3-state Potts model on the square-octagon lattice, with J₁, J₂, J₃ and J₅

The infinite square-octagon lattice consists of the integer points (x, y) with exactly one coordinate divisible by 3, with metric R² = x² + y². Each site has one of 3 colours s, and H = Σ J δ(sᵢ, sⱼ), counting each pair once, with couplings labelled by symmetry class.

class | R² | example | pairs per site
1 | 1 | (1,0) to (2,0) | 1/2
2 | 2 | (1,0) to (0,1) | 1
3 | 4 | (−1,0) to (1,0) | 1/2
5 | 8 | (2,0) to (0,2) | 1

Bound the ground-state energy per site, E₀, for (J₁, J₂, J₃, J₅) = (12, 13, 7, −11), (12, 4, 3, −1), (3, 1, 2, −1) and (12, −3, 2, 1).

With spatial averages P = ⟨δ(sᵢ, sⱼ)⟩, the energy per site is E = (1/2)J₁P₁ + J₂P₂ + (1/2)J₃P₃ + J₅P₅. An inequality that holds in every state of a small cluster can be averaged over all the cluster's symmetry images. That makes it a linear constraint on these moments in any configuration, periodic or not. Below, a, b, c, … are the values on a cluster's sites, in order, and brackets give the classes of their pairs. Each step adds a constraint that the last optimum violates, and minimizes E again. The steps were picked from a wider search, with the final certificate known.

For (12, 13, 7, −11), E = 6P₁ + 13P₂ + (7/2)P₃ − 11P₅. Term by term, E ≥ −11 at the moments (P₁, P₂, P₃, P₅) = (0, 0, 0, 1).
On the square a (0,−1), b (−1,0), c (1,0), d (0,1) [ab, ac, bd, cd in class 2; ad, bc in 3], unit weights give ⟨Σ N²⟩ = 4 + 8P₂ + 4P₃ ≥ 4+1+1, or L₁ = −1 + 4P₂ + 2P₃ ≥ 0. Here N is the total weight of the sites of one colour, and 3 integers with a given sum have the least Σ N² when as equal as possible. It was −1 at the last optimum; now linear programming gives E ≥ −37/4 at (0, 0, 1/2, 1).
On the 5-site cluster a (−1,0), b (1,0), c (2,0), d (0,1), e (0,2), with [ab] for δ(a, b), add these lines, whose means follow the arrows:
  2[de] + [bc] → 3P₁
  [ad] + [bd] → 2P₂
  [ab] → P₃
  −2[ce] → −2P₅
  [ae] − [cd] → 0, in a further class 4, with R² = 5
Over 3⁵ states the least sum is −1, so L₂ = 1 + 3P₁ + 2P₂ + P₃ − 2P₅ ≥ 0. It was −1/2; now E ≥ −33/4 at (1/6, 0, 1/2, 1).
On a (0,−1), b (−1,0), c (1,0), d (2,0), e (0,1), f (0,2), add:
  2([cd] + [ef]) → 4P₁
  [ab] + [ac] + [be] + [ce] → 4P₂
  [ae] + [bc] → 2P₃
  −3[df] → −3P₅
  [ad] + [bf] − ([cf] + [de]) → 0, in class 4
Over 3⁶ states the least sum is −1, so L₃ = 1 + 4P₁ + 4P₂ + 2P₃ − 3P₅ ≥ 0. It was −1/3; now E ≥ −31/4 at (1/4, 0, 1/2, 1).
The certificate is E + 31/4 = (1/4)L₁ + (3/2)L₃ + 6P₂ + (13/2)(1 − P₅), in which no term is negative. From above, a search of periodic cells suggests colour 1 where 9x + y ≡ 0, 1, 2, 3, 5, 16 mod 18; colour 2 for 4, 6, 7, 8, 9, 11; otherwise colour 3 (24-site cell). Per cell 3 of 12, 0 of 24, 6 of 12 and 24 of 24 pairs are alike, which matches the optimum, so E₀ = −31/4.
Relative to the ordering energy (a uniformly random configuration’s energy minus this one’s), 23/6 + 31/4 = 139/12, the gap went 28%, 13%, 4.3%, 0, and dropping one constraint reopens it to 2.2% (L₁) or 4.3% (L₃). The simpler choice of colour 1 where 2x + 3y ≡ 0, 2, 10 mod 12; colour 2 for 4, 6, 8; otherwise colour 3 (16-site cell) has moments (1/4, 0, 3/4, 1), so the certificate's nonzero terms are L₁ = 1/2 and L₃ = 1/2, and it lies (1/4)·(1/2) + (3/2)·(1/2) = 7/8 above the lower bound.

For (12, 4, 3, −1), E = 6P₁ + 4P₂ + (3/2)P₃ − P₅. With L₁ to L₃, E ≥ 1/12 at (0, 0, 1/2, 2/3).
On a (0,−2), b (0,−1), c (−2,0), d (−1,0), e (1,0), f (2,0), g (0,1), k (0,2), add:
  2([ab] + [cd] + [ef] + [gk]) → 8P₁
  2([bd] + [be] + [dg] + [eg]) → 8P₂
  2([bg] + [de]) → 4P₃
  −([ac] + [af] + [ck] + [fk]) → −4P₅
Over 3⁸ states the least sum is 0, so L₄ = 2P₁ + 2P₂ + P₃ − P₅ ≥ 0. It was −1/6; now E ≥ 1/4 at (0, 0, 1/2, 1/2).
The certificate is E − 1/4 = (1/4)L₁ + L₄ + 4P₁ + P₂. Take colour 1 where 2x + 3y ≡ 1, 2 mod 6; colour 2 for 3, 5; otherwise colour 3 (8-site cell). Per cell 0 of 4, 0 of 8, 2 of 4 and 4 of 8 pairs are alike, which matches the optimum, so E₀ = 1/4.
Relative to the ordering energy, 7/2 − 1/4 = 13/4, the gap went 5.1%, 0, and dropping one constraint reopens it to 7.7% (L₁) or 5.1% (L₄). For general couplings the multipliers are (J₃ + 2J₅)/4 on L₁, −J₅ on L₄, (J₁ + 4J₅)/2 on P₁ and J₂ − J₃ on P₂. Varying J₃ alone, the proof holds for 2 ≤ J₃ ≤ 4. Below 2 the structure is beaten by colour 1 at (0,−1), (3,−1), (0,1), (2,3), (4,3); colour 2 at (2,0), (4,0), (0,2), (3,2), (0,4); otherwise colour 3, with periods (6,0), (0,6) (16-site cell), with moments (0, 0, 3/4, 3/4). Above 4 it is beaten by colour 1 where 2x + y ≡ 2 mod 6; colour 2 for 5; otherwise colour 3 (8-site cell), with moments (0, 1/4, 0, 1/2).

For (3, 1, 2, −1), E = (3/2)P₁ + P₂ + P₃ − P₅. With L₁ to L₄, E ≥ −1/2 at (0, 1/2, 0, 1).
The certificate is E + 1/2 = (1/2)L₄ + (1/2)P₁ + (1/2)P₃ + (1/2)(1 − P₅). Take colour 1 where x − y ≡ 1, 5 mod 9; colour 2 for 2, 7; otherwise colour 3 (12-site cell). Per cell 0 of 6, 6 of 12, 0 of 6 and 12 of 12 pairs are alike, which matches the optimum, so E₀ = −1/2.
As P₂ = 1/2 + (1/2)L₄ − P₁ − (1/2)P₃ − (1/2)(1 − P₅), any configuration within ε of E₀ has 1/2 − 2ε ≤ P₂ ≤ 1/2 + ε.

For (12, −3, 2, 1), E = 6P₁ − 3P₂ + P₃ + P₅. With L₁ to L₄, E ≥ −3 at (0, 1, 0, 0).
On (−1,0), (1,0), (0,1) [ac, bc in 2; ab in 3], weights 1, 1, −1 give ⟨Σ N²⟩ = 3 − 4P₂ + 2P₃ ≥ 1, or L₅ = 1 − 2P₂ + P₃ ≥ 0. It was −1; now E ≥ −2 at (0, 1, 1, 0).
On a (1,0), b (2,0), c (0,1), d (0,2), e (3,2), f (2,3), add:
  4([ab] + [cd]) → 8P₁
  −2[ef] − 6[ac] → −8P₂
  2[bd] + [ae] + [cf] → 4P₅
  2([be] + [df]) − 2([ad] + [bc]) → 0, in class 4
Over 3⁶ states the least sum is −6, so L₆ = 3 + 4P₁ − 4P₂ + 2P₅ ≥ 0. It was −1; now E ≥ −7/4 at (0, 3/4, 1/2, 0).
On (1,0), (0,1), (3,1) [ab in 2; ac in 4; bc in a further class 6′, with R² = 9], weights 1, −1, 1 give ⟨Σ N²⟩ = 3 − 2P₂ + 2P₄ − 2P₆′ ≥ 1, or 1 − P₂ + P₄ − P₆′ ≥ 0. On a (−2,0), b (1,0), c (0,1), d (0,2) [cd in 1; bc in 2; ac, bd in 4; ad in 5; ab in a further class 6, with R² = 9], weights 1, −1, 1, 1 give ⟨Σ N²⟩ = 4 + 2P₁ − 2P₂ + 2P₅ − 2P₆ ≥ 1+1, or 1 + P₁ − P₂ + P₅ − P₆ ≥ 0. On a (1,0), b (2,0), c (0,2), d (3,2) [ab in 1; ac, bd in 4; ad, bc in 5; cd in 6′], unit weights give ⟨Σ N²⟩ = 4 + 2P₁ + 4P₅ + 4P₄ + 2P₆′ ≥ 4+1+1, or −1 + P₁ + 2P₅ + 2P₄ + P₆′ ≥ 0. On a (0,−1), b (−1,0), c (1,0), d (2,0), e (0,1) [cd in 1; ab, ac, be, ce in 2; ae, bc in 3; ad, de in 4; bd in 6], weights −1, 1, 1, 1, −1 give ⟨Σ N²⟩ = 5 + 2P₁ − 8P₂ + 4P₃ − 4P₄ + 2P₆ ≥ 1, or 2 + P₁ − 4P₂ + 2P₃ − 2P₄ + P₆ ≥ 0. Adding these four with weights 2, 3, 2 and 3 cancels P₄, P₆ and P₆′ and leaves L₇ = 9 + 8P₁ − 17P₂ + 6P₃ + 7P₅ ≥ 0. It was −3/4; now E ≥ −5/3 at (0, 5/6, 2/3, 1/6).
The certificate is E + 5/3 = (1/3)L₅ + (1/9)L₆ + (1/9)L₇ + (14/3)P₁. Take colour 1 at (−2,−3), (1,−3), (5,−3), (−3,−2), (0,−1), (−1,0), (1,0), (5,0), (−3,1), (0,1), (−3,5), (0,5); colour 2 at (−1,−3), (2,−3), (4,−3), (0,−2), (3,−2), (0,2), (3,2), (−1,3), (1,3), (4,3), (0,4), (3,5); otherwise colour 3, with periods (9,0), (0,9) (36-site cell). Per cell 0 of 18, 30 of 36, 12 of 18 and 6 of 36 pairs are alike, which matches the optimum, so E₀ = −5/3.
Relative to the ordering energy, 5/3 + 5/3 = 10/3, the gap went 40%, 10%, 2.5%, 0, and dropping one constraint reopens it to 5.0% (L₅), 1.4% (L₆) or 2.5% (L₇). The simpler choice of colour 1 where 3x − y ≡ 0, 2, 7 mod 9; colour 2 for 1, 3, 5; otherwise colour 3 (12-site cell) has moments (0, 1/2, 0, 0), so the certificate's nonzero terms are L₆ = 1 and L₇ = 1/2, and it lies (1/9)·1 + (1/9)·(1/2) = 1/6 above the lower bound.

The searches whose results were kept took 0.3 s.